Completing the square for a soft Coulomb potential in three dimensions

(a) A particle in three dimensions has H = −∇² + V with V = −4/√(1 + r²) − 4/(1 + r²) (ħ²/2m = 1). E₀ is its lowest energy with angular momentum ℓ = 1. Bound E₀ from below by factorizing H, and from above by a trial state.
(b) As in (a), with V = −4/√(1 + r²) − 10/(1 + r²).
(c) As in (a), with V = −4/√(1 + r²) − 16/(1 + r²).

Bounds are rounded outwards (lower ones down, upper ones up). Gaps, and the percentages by which bounds miss, come from the rounded numbers as printed.

(a) Writing ψ = rYf(r), with Y a spherical harmonic, makes f a radial function in 5 dimensions, with ∇²f = f″ + 4f′/r and weight r⁴. Put y = 1/√(1 + r²) ∈ (0, 1], so that y′ = −ry³, r² = 1/y² − 1 and V = −4y − 4y².

For real W(r), integrating ‖f′ + Wf‖² by parts gives H = A†A + U, with A = d/dr + W and U = V + div W − W², where div W = W′ + 4W/r. As A†A ≥ 0, E₀ ≥ inf U, and a number lies under U if the difference can be written with no negative term.

With W = ary, U = −a² + (4a − 4)y + (a² − 4)y² + ay³, and inf U is largest near a = 1.28. For W = 32ry/25,
  div W = 128y/25 + 32y³/25 and W² = 1024/625 − 1024y²/625
  U = −1024/625 + 28y/25 − 1476y²/625 + 32y³/25
  U + 41/25 = 1/625 + 28y/25 − 1476y²/625 + 32y³/25 = (32/25)y(y − 369/400)² + 1/625 + 3839y/125000 ≥ 0
so E₀ ≥ −41/25 = −1.64.

Upper bound. The mean energy of any trial state is at least E₀. Take f = φ = y³, so that f′/φ = −3ry². Averaging over the normalized φ², ⟨yⁿ⁺²⟩/⟨yⁿ⟩ = (n + 1)/(n + 6) and ⟨y⟩ = 16/(15π) (a ratio of beta functions), so ⟨y⟩ = 16/(15π), ⟨y²⟩ = 1/6 and ⟨y⁴⟩ = 1/16. Then
  kinetic = ⟨9y² − 9y⁴⟩ = 3/2 − 9/16 = 15/16
  potential = ⟨−4y − 4y²⟩ = −64/(15π) − 2/3
and E₀ ≤ 15/16 − 2/3 − 64/(15π) = 13/48 − 64/(15π) < −1.08.

So −1.64 ≤ E₀ ≤ −1.08, a gap of 37% of the binding energy. Numerically (uncertified) E₀ ≈ −1.509. On the same scale the lower bound misses it by 8.7%, and the upper by 28%. In the numerical state, ⟨A†A⟩ makes up under 1% of E₀ + 41/25 and ⟨U + 41/25⟩ the rest.

(b) Put y = 1/√(1 + r²) ∈ (0, 1], so that y′ = −ry³, r² = 1/y² − 1 and V = −4y − 10y².

With W = ary, U = −a² + (4a − 4)y + (a² − 10)y² + ay³, and inf U is largest near a = 2.00. For W = 2ry,
  div W = 8y + 2y³ and W² = 4 − 4y²
  U = −4 + 4y − 6y² + 2y³
  U + 4 = 4y − 6y² + 2y³ = y(1 − y)(4 − 2y) ≥ 0
so E₀ ≥ −4.

With W = r(ay + by²), U = −a² + (−2ab + 4a − 4)y + (a² − b² + 3b − 10)y² + (2ab + a)y³ + (b² + 2b)y⁴, and inf U is largest near a = 1.85 and b = 0.404. For W = r(46y/25 + 2y²/5),
  div W = 184y/25 + 6y²/5 + 46y³/25 + 4y⁴/5 and W² = 2116/625 + 184y/125 − 2016y²/625 − 184y³/125 − 4y⁴/25
  U = −2116/625 + 236y/125 − 3484y²/625 + 414y³/125 + 24y⁴/25
  U + 86/25 = (y − 2/3)²(76/625 + 574y/125 + 24y²/25) + 2/5625 + 52y/5625 ≥ 0
so E₀ ≥ −86/25 = −3.44.

Upper bound. Take f = φ = y⁴, so that f′/φ = −4ry². Averaging over the normalized φ², ⟨yⁿ⁺²⟩/⟨yⁿ⟩ = (n + 3)/(n + 8) and ⟨y⟩ = 64/(35π) (a ratio of beta functions), so ⟨y⟩ = 64/(35π), ⟨y²⟩ = 3/8 and ⟨y⁴⟩ = 3/16. Then
  kinetic = ⟨16y² − 16y⁴⟩ = 6 − 3 = 3
  potential = ⟨−4y − 10y²⟩ = −256/(35π) − 15/4
and E₀ ≤ 3 − 15/4 − 256/(35π) = −3/4 − 256/(35π) < −3.07.

So −3.44 ≤ E₀ ≤ −3.07, a gap of 11% of the binding energy. Numerically (uncertified) E₀ ≈ −3.365. On the same scale the lower bounds −4.00 and −3.44 miss it by 19% and 2.2%, and the upper by 8.8%. In the numerical state, and for the last W, ⟨A†A⟩ makes up 1% of E₀ + 86/25 and ⟨U + 86/25⟩ the other 99%.

(c) Put y = 1/√(1 + r²) ∈ (0, 1], so that y′ = −ry³, r² = 1/y² − 1 and V = −4y − 16y².

With W = ary², U = −4y + (−a² + 3a − 16)y² + (a² + 2a)y⁴, and inf U is largest near a = 3.88. For W = 4ry²,
  div W = 12y² + 8y⁴ and W² = 16y² − 16y⁴
  U = −4y − 20y² + 24y⁴
  U + 343/50 = 343/50 − 4y − 20y² + 24y⁴ = (y − 7/10)²(992/175 + 168y/5 + 24y²) + (1682/175)(y − 189/290)² ≥ 0
so E₀ ≥ −343/50 = −6.86.

With W = r(ay + by²), U = −a² + (−2ab + 4a − 4)y + (a² − b² + 3b − 16)y² + (2ab + a)y³ + (b² + 2b)y⁴, and inf U is largest near a = 2.44 and b = 0.503. For W = r(39y/16 + 9y²/16),
  div W = 39y/4 + 27y²/16 + 39y³/16 + 9y⁴/8 and W² = 1521/256 + 351y/128 − 45y²/8 − 351y³/128 − 81y⁴/256
  U = −1521/256 + 385y/128 − 139y²/16 + 663y³/128 + 369y⁴/256
  U + 383/64 = (y − 2/3)²(21/256 + 909y/128 + 369y²/256) + (15/256)(y − 1/3)² ≥ 0
so E₀ ≥ −383/64 > −5.99.

Upper bound. Take f = φ = y^(9/2), so that f′/φ = −9ry²/2. Averaging over the normalized φ², ⟨yⁿ⁺²⟩/⟨yⁿ⟩ = (n + 4)/(n + 9) and ⟨y⟩ = 105π/512 (a ratio of beta functions), so ⟨y⟩ = 105π/512, ⟨y²⟩ = 4/9 and ⟨y⁴⟩ = 8/33. Then
  kinetic = ⟨81y²/4 − 81y⁴/4⟩ = 9 − 54/11 = 45/11
  potential = ⟨−4y − 16y²⟩ = −105π/128 − 64/9
and E₀ ≤ 45/11 − 64/9 − 105π/128 < −5.59.

So −5.99 ≤ E₀ ≤ −5.59, a gap of 6.8% of the binding energy. Numerically (uncertified) E₀ ≈ −5.881. On the same scale the lower bounds −6.86 and −5.99 miss it by 17% and 1.9%, and the upper by 4.9%. In the numerical state, and for the last W, ⟨A†A⟩ makes up 1% of E₀ + 383/64 and ⟨U + 383/64⟩ the other 99%.